Ranking 4 shapes of H₈⁷⁺

Shape I: Sites 1–8 are fixed at (0,1,0), (0,1,1), (1,0,0), (1,1,0), (1,1,1), (1,2,0), (1,2,1) and (2,1,1), in units of 1.4.
Shape II: Sites 1–8 are fixed at (0,0,1), (1,0,0), (1,0,1), (1,1,1), (2,0,1), (2,1,0), (2,1,1) and (3,1,1), in units of 1.4.
Shape III: Sites 1–8 are fixed at (0,0,1), (0,1,0), (0,1,1), (0,2,1), (1,1,1), (1,2,1), (1,2,2) and (2,2,1), in units of 1.4.
Shape IV: Sites 1–8 are fixed at (0,0,0), (0,0,1), (0,1,1), (0,1,2), (1,0,1), (1,0,2), (1,1,2) and (1,1,3), in units of 1.4.
Each site holds a proton. An electron in ℝ³ has H = −½Δ − Σ Zᵢ/rᵢ in atomic units, Zᵢ being the 8 charges and rᵢ its distances to them. How do I, II, III and IV rank by the ground energy E, and by E + U with the nuclear repulsion U?

Bounds are rounded outwards (lower ones down, upper ones up). Differences and the percentage come from the printed bounds.

First, each one's point group, its repulsion, and the upper bound from an atomic orbital exp(−Zᵢrᵢ) on the best site:
I (C₂): U = 9/1.4 + 10/√3.92 + 5/√5.88 + 2/2.8 + 2/√9.8 is in [14.8944, 14.8945]. Site 4 feels the potential 4/1.4 + 3/1.98 ≈ 4.37, and gives E ≤ −4.36.
II (C₂): U = 8/1.4 + 11/√3.92 + 2/√5.88 + 2/2.8 + 2/√9.8 + 2/√11.76 + 1/√19.6 is in [14.2571, 14.2572]. Site 3 feels the potential 4/1.4 + 1/1.98 + 1/2.42 + 1/3.13 ≈ 4.09, and gives E ≤ −4.13.
III (C₂): U = 8/1.4 + 10/√3.92 + 2/√5.88 + 2/2.8 + 2/√9.8 + 3/√11.76 + 1/√15.68 is in [14.0703, 14.0704]. Site 3 is as in II.
IV (C₂h): U = 8/1.4 + 10/√3.92 + 3/√5.88 + 4/√9.8 + 2/√11.76 + 1/√21.56 is in [14.0785, 14.0786]. Site 2 feels the potential 3/1.4 + 2/1.98 + 1/2.42 + 1/3.43 ≈ 3.86, and gives E ≤ −3.97.

By Lieb's monotonicity theorem, E can't fall if none of the 28 distances shrinks. No matching of equal nuclei does that for any two of I, II, III and IV.

Write E = −k²/2. Relative to −½Δ + k²/2, each k/rᵢ has the eigenvalue 1/n on the nth shell of Sturmians (hydrogen orbitals with exponent k) about its site. Raising these to 1/(N+1) past shell N can only strengthen the attraction, and dropping them only weaken it, so finite matrices enclose E (Birman–Schwinger). The table has these enclosures, and how many of the 6 pairs they order.
N | I | II | III | IV | by E | by E+U | time
2 | [−6.09, −3.12] | [−6.05, −2.98] | [−6.04, −2.93] | [−6.01, −2.90] | 0 | 0 | 0.2 s
4 | [−5.13, −4.81] | [−4.96, −4.49] | [−4.92, −4.43] | [−4.86, −4.37] | 0 | 2 | 0.2 s
6 | [−5.093, −5.060] | [−4.891, −4.827] | [−4.850, −4.790] | [−4.779, −4.706] | 5 | 5 | 0.5 s
9 | [−5.0840, −5.0739] | [−4.880, −4.867] | [−4.839, −4.825] | [−4.767, −4.753] | 6 | 6 | 2.9 s

With the best bounds above, the differences in E are II − I in [0.193, 0.217], III − II in [0.028, 0.055] and IV − III in [0.058, 0.086]. So I < II < III < IV. The widest enclosure is 4.6% of the least difference between I and IV, 0.3069. Despite a smaller U, III binds the electron better than IV. The differences in E + U are IV − III in [0.066, 0.095], II − IV in [0.051, 0.079] and I − II in [0.420, 0.444]. So III < IV < II < I.